Do 6dπ and 6gδ cross in PO²²⁺?

An electron in ℝ³ has H = −½Δ − 15/r_A − 8/r_B in atomic units, with A and B fixed R apart. In ξ = (r_A+r_B)/R and η = (r_B−r_A)/R, the level 6dπ has axial angular momentum m = 1, 3 nodes in ξ and one node in η, and 6gδ has m = 2, one node in ξ and 2 nodes in η (the names are those of the united atom). Are their energies E(R) ever equal?

Bounds are rounded outwards (lower ones down, upper ones up). The column "apart by at least" and the percentage come from the printed bounds.

6dπ starts from charge 23's 6d as −529/72 − (529/189)R². 5pπ and 6dπ never cross, so at large R they end at −9/2 (n = 5 on A) and −25/8 (n = 6 on A), 6dπ with parabolic numbers n₁ = 3, n₂ = 1. There it is about −25/8 − 8/R + 48/(5R²).
6gδ starts from charge 23's 6g as −529/72 − 0.3393R². 4dδ, 5fδ and 6gδ never cross, so at large R they end at −225/32 (n = 4 on A), −9/2 (n = 5 on A) and −25/8 (n = 6 on A), 6gδ with parabolic numbers n₁ = 1, n₂ = 2. There it is about −25/8 − 8/R − 24/(5R²).
These series put 6dπ lower at small R and 6gδ lower at large R.

With E = −2p²/R², 2r_Ar_B(H−E) is the sum of X = −∂(ξ²−1)∂ + m²/(ξ²−1) + p²(ξ²−1) − 23Rξ on ξ > 1 and Y = −∂(1−η²)∂ + m²/(1−η²) + p²(1−η²) − 7Rη on |η| < 1. 6dπ pairs X's fourth eigenvalue α with Y's second β, and 6gδ the second with the third. As α + β grows with p and vanishes at the level, a level is above a trial energy exactly when its α + β > 0 there. On Laguerre and Legendre series, X and Y are diagonal plus a sum of squares. Dropping the squares beyond a cut gives exact floors under α and β, and zeroing the coefficients beyond it gives ceilings.
At R = 0.25 and p = 0.4805, 6dπ has α ≤ −6.21 and β ≤ 6.17, so α + β ≤ −0.04; 6gδ has α ≥ −20.08 and β ≥ 20.14, so α + β ≥ 0.06. So 6dπ < −2(0.4805/0.25)² < 6gδ.
At R = 0.4 and p = 0.768, 6dπ has α ≥ −6.33 and β ≥ 6.43, so α + β ≥ 0.1; 6gδ has α ≤ −20.45 and β ≤ 20.38, so α + β ≤ −0.07. So 6gδ < −2(0.768/0.4)² < 6dπ.
Hence they cross between 0.25 and 0.4. At 0.4, cuts at N Laguerre and L Legendre terms give:
N | L | 6gδ | 6dπ | apart by at least | time
5 | 4 | [−7.50, −7.39] | [−10.59, −7.27] | overlap | 7 ms
6 | 4 | [−7.50, −7.39] | [−9.78, −7.33] | overlap | 7 ms
7 | 4 | [−7.50, −7.39] | [−8.95, −7.33] | overlap | 7 ms
8 | 4 | [−7.50, −7.39] | [−8.28, −7.33] | overlap | 7 ms
10 | 4 | [−7.50, −7.39] | [−7.34, −7.33] | 0.05 | 8 ms
10 | 6 | [−7.3955, −7.3954] | [−7.3314, −7.3313] | 0.064 | 8 ms

Bisecting [0.25, 0.4], with cuts that enclose each level to 1/30 of their difference before rounding:
R | 6dπ | 6gδ | lower | N, L (each the larger of the two levels')
0.3 | [−7.399, −7.398] | [−7.377, −7.375] | 6dπ | 13, 5
0.35 | [−7.372, −7.371] | [−7.386, −7.385] | 6gδ | 11, 6
0.32 | [−7.3894, −7.3892] | [−7.3796, −7.3795] | 6dπ | 12, 6
0.34 | [−7.3779, −7.3778] | [−7.3834, −7.3833] | 6gδ | 12, 6
0.33 | [−7.3839, −7.3838] | [−7.3815, −7.3814] | 6dπ | 12, 6
0.335 | [−7.3810, −7.3809] | [−7.3825, −7.3823] | 6gδ | 12, 6
0.332 | [−7.38269, −7.38268] | [−7.38184, −7.38182] | 6dπ | 12, 6
0.334 | [−7.38151, −7.38150] | [−7.38222, −7.38220] | 6gδ | 12, 6
0.333 | [−7.382098, −7.382097] | [−7.382018, −7.382017] | 6dπ | 12, 7
A crossing lies in [0.333, 0.334], a range of 0.30%. The product RE falls as R grows, by the virial theorem, so the energy there is between 0.334×(−7.3816)/0.333 ≥ −7.404 and 0.333×(−7.382)/0.334 ≤ −7.359, using long cuts for 6dπ's floor at 0.334 and its ceiling at 0.333.

There, uncertified, 6dπ has kinetic energy 7.19, ⟨ξ⟩ = 4.64 and ⟨η⟩ = −0.05 in its eigenfunctions of X and Y, and 6gδ has 7.45, 7.07 and −0.01, so the slopes differ by 0.26/0.333 ≈ 0.78.

Since RE falls, on a stretch [x, y] the difference 6dπ − 6gδ is at least (y × 6dπ's floor at y − x × 6gδ's ceiling at x)/y:
on [0.745, 0.8], (0.745×7.45 − 0.8×6.82)/0.8 ≥ 0.117;
on [0.701, 0.745], (0.701×7.45 − 0.745×6.9)/0.745 ≥ 0.110;
on [0.664, 0.701], (0.664×7.44 − 0.701×6.96)/0.701 ≥ 0.0873;
on [0.633, 0.664], (0.633×7.44 − 0.664×7.01)/0.664 ≥ 0.0826;
on [0.607, 0.633], (0.607×7.43 − 0.633×7.05)/0.633 ≥ 0.0748;
on [0.585, 0.607], (0.585×7.43 − 0.607×7.09)/0.607 ≥ 0.0707;
on [0.566, 0.585], (0.566×7.43 − 0.585×7.12)/0.585 ≥ 0.0686;
on [0.4, 0.4029], (0.4×7.395 − 0.4029×7.329)/0.4029 ≥ 0.0127.
With 22 more such stretches, not shown, that excludes a crossing from 0.4 to 0.8.